Two coupled potential curves

(a) A particle on the line with two internal states has H = −d²/dx² + [[V₁, C], [C, V₂]] (ħ²/2m = 1), with V₁ = x² + 2x, V₂ = x² − x + 1 and C = 3. Enclose its lowest energy E₀.
(b) As in (a), with V₂ = x² − x + 2.

Bounds are rounded outwards (lower ones down, upper ones up). Gaps and percentages come from the rounded numbers as printed.

(a) Each channel obeys −d²/dx² ≥ W′ − W² with a W of its own. So with Uᵢ = Vᵢ + Wᵢ′ − Wᵢ², H ≥ E if U₁ > E and (U₁ − E)(U₂ − E) ≥ C² everywhere.

The uncoupled oscillators' W₁ = x + 1 and W₂ = x − 1/2 give the constants 0 and 7/4, so E₀ ≥ 7/8 − √((7/8)² + 9) = −9/4 = −2.25.

Take W₁ = W₂ = 4x/5 + 11/25, and E = −49/25. Then
  U₁ − E = 9x²/25 + 162x/125 + 1604/625 = (9/25)(x + 9/5)² + 7/5
  U₂ − E = 9x²/25 − 213x/125 + 2229/625
  (U₁ − E)(U₂ − E) − C² = 81x⁴/625 − 459x³/3125 − 9x²/15625 + 19446x/78125 + 59691/390625 = (x + 11/20)²[(81/625)(x − 67/60)² + 4169/37000] + (4/925)(x + 643/160)²
so E₀ ≥ −49/25 = −1.96.

Take W₁ = 9x/10 + 3/5 and W₂ = 9x/10 + 1/5, and E = −19/10. Then
  U₁ − E = 19x²/100 + 23x/25 + 61/25 = (19/100)(x + 46/19)² + 126/95
  U₂ − E = 19x²/100 − 34x/25 + 94/25
  (U₁ − E)(U₂ − E) − C² = 361x⁴/10000 − 209x³/2500 − 183x²/2500 + 88x/625 + 109/625 = (361/10000)(x − 2)²(x + 16/19)² + 9/125
so E₀ ≥ −19/10 = −1.9.

Upper bound. Put exp(−a(x − bᵢ)²/2) in channel i, with overlap exp(−a(b₁ − b₂)²/4). For a = 11/12, b₁ = −2/3 and b₂ = −1/4, the channels' energies are 11/24 + 6/11 − 8/9 = 91/792 and 11/24 + 6/11 + 21/16 = 1223/528, and their coupling is 3e^(−275/6912). So E₀ ≤ 3851/3168 − √((317/288)² + 9e^(−275/3456)) < −1.8703.

So −1.9000 ≤ E₀ ≤ −1.8703, a gap of 3.4% of the height above the lower adiabatic curve's minimum (0.881). Numerically (uncertified) E₀ ≈ −1.87152. On the same scale the lower bounds −2.2500, −1.9600 and −1.9000 miss it by 43%, 10% and 3.2%, and the upper by 0.14%.

(b) The uncoupled oscillators' W₁ = x + 1 and W₂ = x − 1/2 give the constants 0 and 11/4, so E₀ ≥ 11/8 − √((11/8)² + 9) = 11/8 − √697/8 > −1.9251.

Take W₁ = W₂ = 5x/6 + 1/2, and E = −17/10. Then
  U₁ − E = 11x²/36 + 7x/6 + 137/60 = (11/36)(x + 21/11)² + 193/165
  U₂ − E = 11x²/36 − 11x/6 + 257/60
  (U₁ − E)(U₂ − E) − C² = 121x⁴/1296 − 11x³/54 − 143x²/1080 + 73x/90 + 2809/3600 = (121/1296)(x² − 12x/11 − 11/5)² + (343/3420)(x + 38/21)² + 1031x²/15390
so E₀ ≥ −17/10 = −1.7.

For a = 7/8, b₁ = −3/4 and b₂ = −3/8, the channels' energies are 7/16 + 4/7 − 15/16 = 1/14 and 7/16 + 4/7 + 161/64 = 1579/448, and their coupling is 3e^(−63/2048). So E₀ ≤ 1611/896 − √((221/128)² + 9e^(−63/1024)) < −1.5849.

So −1.7000 ≤ E₀ ≤ −1.5849, a gap of 13% of the height above the lower adiabatic curve's minimum (0.907). Numerically (uncertified) E₀ ≈ −1.58765. On the same scale the lower bounds −1.9251 and −1.7000 miss it by 37% and 12%, and the upper by 0.30%.